Lowest level of a polyomino of 16 squares with free and hard walls

· A · · · · · ·
B C D E · · · ·
F G H I · · · ·
J · K L M N O P

In the union of these 16 unit squares, a particle has the energy ∫|∇ψ|² + ∮αψ², so that ∂ψ/∂n + αψ = 0 on the boundary. Here α = ∞ (hard, ψ = 0) along the right of J, the top of A and the top of MNOP; and α = 0 (free, or Neumann) on every other wall. Bound the lowest eigenvalue λ, in the continuum. Which shared edges matter most to the lower bound?

Bounds are rounded outwards (lower ones down, upper ones up). Gaps and losses come from the printed bounds.

Along a straight run of squares, the energy per unit probability is at least the lowest level of an interval with the same length and end coefficients.

direction | runs | length | α at the ends | level ≥
along x | A | 1 | 0, 0 | 0
along x | BCDE, FGHI | 4 | 0, 0 | 0
along x | J | 1 | 0, ∞ | 2.467
along x | KLMNOP | 6 | 0, 0 | 0
along y | ACG | 3 | 0, ∞ | 0.274
along y | BFJ, DHK, EIL | 3 | 0, 0 | 0
along y | M, N, O, P | 1 | 0, ∞ | 2.467

No square's two runs are cheaper than B's, so slicing gives only λ ≥ 0.

From above, try a piecewise bilinear ψ with these corner values:

 ·  0  0  ·  ·  ·  ·  ·  ·
12 10 12 19 20  ·  ·  ·  ·
 9 11 14 16 17  ·  ·  ·  ·
 5  0 15 14  0  0  0  0  0
 1  0 16 12  6  1  0  0  0

Summed over A to P, ∫|∇ψ|² = (736 + 22 + 52 + 148 + 60 + 400 + 780 + 12 + 1020 + 94 + 48 + 688 + 136 + 4 + 0 + 0)/6 = 700 and ∫ψ² = (1456 + 3976 + 4996 + 8440 + 11694 + 1594 + 3954 + 7836 + 5424 + 124 + 7332 + 2632 + 172 + 4 + 0 + 0)/36 = 3313/2. So λ ≤ 1400/3313 ≤ 0.4226.

Hersch's method gives each shared edge its own number p, and adds p∫ψ² over that edge to the energy on one side and −p∫ψ² on the other, which changes nothing in total. Each square then separates into intervals with these Robin coefficients at their ends (α at walls), and λ is at least the lowest square's level. The table gives each interval's two coefficients and its ground state, with rounded constants and coordinates measured within the square, and adds up the exact levels, each rounded down.

square | x ends: ground state | y ends: ground state | level ≥
A | (0, 0): 1 | (−0.93, ∞): sin(0.455(1−y)) | 0.207
B | (0, 0.09): cos(0.296x) | (0.12, 0): cos(0.340(1−y)) | 0.087 + 0.115 = 0.202
C | (−0.09, −0.38): cosh(0.717x − 0.13) | (0.01, 0.93): cos(0.845y − 0.012) | −0.514 + 0.714 = 0.200
D | (0.38, −0.11): cos(0.457x − 0.69) | (−0.01, 0): cosh(0.100(1−y)) | 0.209 − 0.011 = 0.198
E | (0.11, 0): cos(0.326(1−x)) | (0.1, 0): cos(0.311(1−y)) | 0.106 + 0.096 = 0.202
F | (0, −0.47): cosh(0.744x) | (1.36, −0.12): sin(0.866y + 0.57) | −0.554 + 0.750 = 0.196
G | (0.47, −0.16): cos(0.461x − 0.80) | (0, −0.01): cosh(0.100y) | 0.212 − 0.011 = 0.201
H | (0.16, 0.04): cos(0.440x − 0.35) | (0, 0.01): cos(0.0998y) | 0.193 + 0.009 = 0.202
I | (−0.04, 0): cosh(0.201(1−x)) | (0.41, −0.1): cos(0.493y − 0.69) | −0.041 + 0.243 = 0.202
J | (0, ∞): cos(πx/2) | (0, −1.36): cosh(1.50y) | 2.467 − 2.256 = 0.211
K | (0, 0.21): cos(0.443x) | (0, 0): 1 | 0.196
L | (−0.21, 1.5): sin(0.820(1−x) + 0.50) | (0, −0.41): cosh(0.687y) | 0.672 − 0.473 = 0.199
M | (−1.5, 1.5): exp(−1.5x) | (0, ∞): cos(πy/2) | −2.250 + 2.467 = 0.217
N | (−1.5, 1.49): cosh(1.50(1−x) + 2.8) | (0, ∞): cos(πy/2) | −2.252 + 2.467 = 0.215
O | (−1.49, 1.36): cosh(1.50(1−x) + 1.5) | (0, ∞): cos(πy/2) | −2.242 + 2.467 = 0.225
P | (−1.36, 0): cosh(1.50(1−x)) | (0, ∞): cos(πy/2) | −2.256 + 2.467 = 0.211

Hence λ ≥ 0.196, set by F and K. Subdividing tightens this. Each row below uses the optimal p on its grid for the lower bound, and Rayleigh–Ritz with piecewise biquadratic functions for the upper one. Graded parts grow as 1:3:5:… from both ends.

parts per side | numbers p | functions | lower | upper | gap/upper | time
1 | 19 | 76 | 0.201 | 0.335 | 40% | 10 ms
2 equal | 102 | 282 | 0.226 | 0.315 | 28% | 20 ms
4 graded | 460 | 1078 | 0.255 | 0.296 | 14% | 60 ms
8 graded | 1944 | 4206 | 0.270 | 0.288 | 6.3% | 0.2 s
16 graded | 7984 | 16606 | 0.2779 | 0.2852 | 2.6% | 0.9 s

The undivided squares give 0.2011 with optimal p. Here one edge at a time is held at p = 0, a plain Neumann cut, and the others are re-optimized.

edge | size of its best p | λ ≥ | loss
L–M | 1.51 | 0.1005 | 0.1006
F–J | 1.36 | 0.1313 | 0.0698
A–C | 0.93 | 0.1360 | 0.0651
I–L | 0.40 | 0.1738 | 0.0273
C–D | 0.38 | 0.1745 | 0.0266
F–G | 0.47 | 0.1770 | 0.0241
K–L | 0.22 | 0.1895 | 0.0116
G–H | 0.16 | 0.1944 | 0.0067
D–E | 0.11 | 0.1962 | 0.0049
E–I | 0.10 | 0.1972 | 0.0039
M–N | 1.50 | 0.1973 | 0.0038
B–F | 0.12 | 0.1989 | 0.0022
B–C | 0.09 | 0.1998 | 0.0013
H–I | 0.04 | 0.2008 | 0.0003

No other edge costs more than the last row.